Six pairs in 10 levels with a shell gap, with constant pairing

A grain has 10 twofold levels at ε₁, …, ε₁₀ = 0, 1, 2, 3, 4, 5, 8, 9, 10, 11. With b_i† creating a pair in level i and n_i = b_i†b_i = 0 or 1, H = Σ 2ε_i n_i − Σ G_ij b_i†b_j, where G_ij = 0.8 for all i and j. Bound the lowest energy E of 12 electrons that are all paired (210 states).

Bounds are rounded outwards (lower ones down, upper ones up). Gaps come from the printed numbers.

The best single filling of six levels gives E ≤ 30 − 4.8 = 25.2. Second-order perturbation theory lowers that by 0.8²/6 + 0.8²/8 + 0.8²/8 + 0.8²/10 + … (24 terms) ≈ 1.215, to 23.985, which the bounds below show to be over E. ⟨H⟩ is linear in the positive matrix P_ij = ⟨b_i†b_j⟩ of trace 6, and a single pair's energies are ≥ −2.53, 1.10, 3.26, 5.36, 7.44, …, so E ≥ 6·(−2.53) = −15.18. Yang's cap of 6·5/10 = 3 on P's eigenvalues gives E ≥ 3·(−2.53) + 3·1.10 ≥ −4.29.

Projected BCS gives E ≤ 22.852 and diagonalization gives E ≤ 22.780, a gain of 2.42 on the single filling, and gaps are shares of that. Minimizing ⟨H⟩ under more and more conditions that every state obeys (⪰ 0 marks a Gram matrix) gives lower bounds:
(1) P ⪰ 0, ⟨n_i⟩ ≤ 1 and Σ⟨n_i⟩ = 6 (55 moments, 20 ms): E ≥ −6.232, gap 1199%. This optimum has |P(1,2)| = 1.00, above √((1 − ⟨n₁⟩)(1 − ⟨n₂⟩)) = √((1 − 1.00)(1 − 1.00)), which (2) forbids.
(2) Holes, ⟨b_i b_j†⟩ ⪰ 0 (55 moments, 30 ms): E ≥ 21.769, gap 42%.
(3) Positive density matrices for all 45 sets of two levels (100 moments, 0.1 s): E ≥ 21.769, no gain to these digits.
(4) ⟨n_i n_j⟩ ⪰ 0 and Σ_j ⟨n_i n_j⟩ = 6⟨n_i⟩ (100 moments, 0.1 s): E ≥ 22.647, gap 5.5%.
(5) The 20 matrices ⟨m b_i†b_j + (1 − m) b_j b_i†⟩ ⪰ 0, with m = n_k or 1 − n_k and i, j ≠ k (100 moments, 0.2 s): E ≥ 22.647, no gain to these digits.
(6) Both halves of (5) separately, with Σ_(k≠i,j) ⟨n_k b_i†b_j⟩ = 5 P_ij for i ≠ j (460 moments, 0.3 s): E ≥ 22.671, gap 4.5%.
At (5), dropping (2) gives 22.543, (3) gives 21.793 and (4) gives 22.059.

Some of the moments at some of these optima (uncertified), beside the trial states':
optimum | (1) | (2) | (4) | (6) | projected BCS | diagonalization
⟨n₁⟩ | 1.00 | 0.94 | 0.97 | 0.97 | 0.97 | 0.97
⟨n₃⟩ | 1.00 | 0.88 | 0.95 | 0.95 | 0.96 | 0.96
⟨n₄⟩ | 1.00 | 0.83 | 0.94 | 0.94 | 0.94 | 0.94
⟨n₅⟩ | 0.98 | 0.74 | 0.91 | 0.91 | 0.92 | 0.92
⟨n₆⟩ | 0.54 | 0.61 | 0.86 | 0.86 | 0.87 | 0.87
⟨n₇⟩ | 0.17 | 0.36 | 0.17 | 0.16 | 0.15 | 0.15
⟨n₈⟩ | 0.13 | 0.31 | 0.11 | 0.11 | 0.10 | 0.10
⟨n₉⟩ | 0.10 | 0.24 | 0.08 | 0.07 | 0.07 | 0.07
⟨n₁₀⟩ | 0.08 | 0.17 | 0.06 | 0.06 | 0.05 | 0.05
P(6,1) | 0.73 | 0.16 | 0.06 | 0.06 | 0.05 | 0.05
P(6,5) | 0.72 | 0.32 | 0.10 | 0.10 | 0.10 | 0.10
P(6,7) | 0.30 | 0.44 | 0.26 | 0.25 | 0.21 | 0.22
P(6,8) | 0.26 | 0.40 | 0.19 | 0.19 | 0.17 | 0.18
P(6,10) | 0.21 | 0.29 | 0.12 | 0.13 | 0.13 | 0.13
P's top eigenvalue | 6.00 | 2.64 | 1.57 | 1.57 | 1.50 | 1.52

In all, E is 22.671 to 22.780, with the lower bound from step (6), whose own certificate isn't printed. Other sectors are bounded by separate runs of step (6) and of the trial states. A single electron added to level 7 blocks it and brings ε = 8, for an energy of 31.816 to 31.840, while 6 pairs have 22.671 to 22.780 and 7 have 37.422 to 37.511. The first minus the mean of the other two, an odd–even difference, is 1.670 to 1.794, so an unpaired electron in this level costs energy.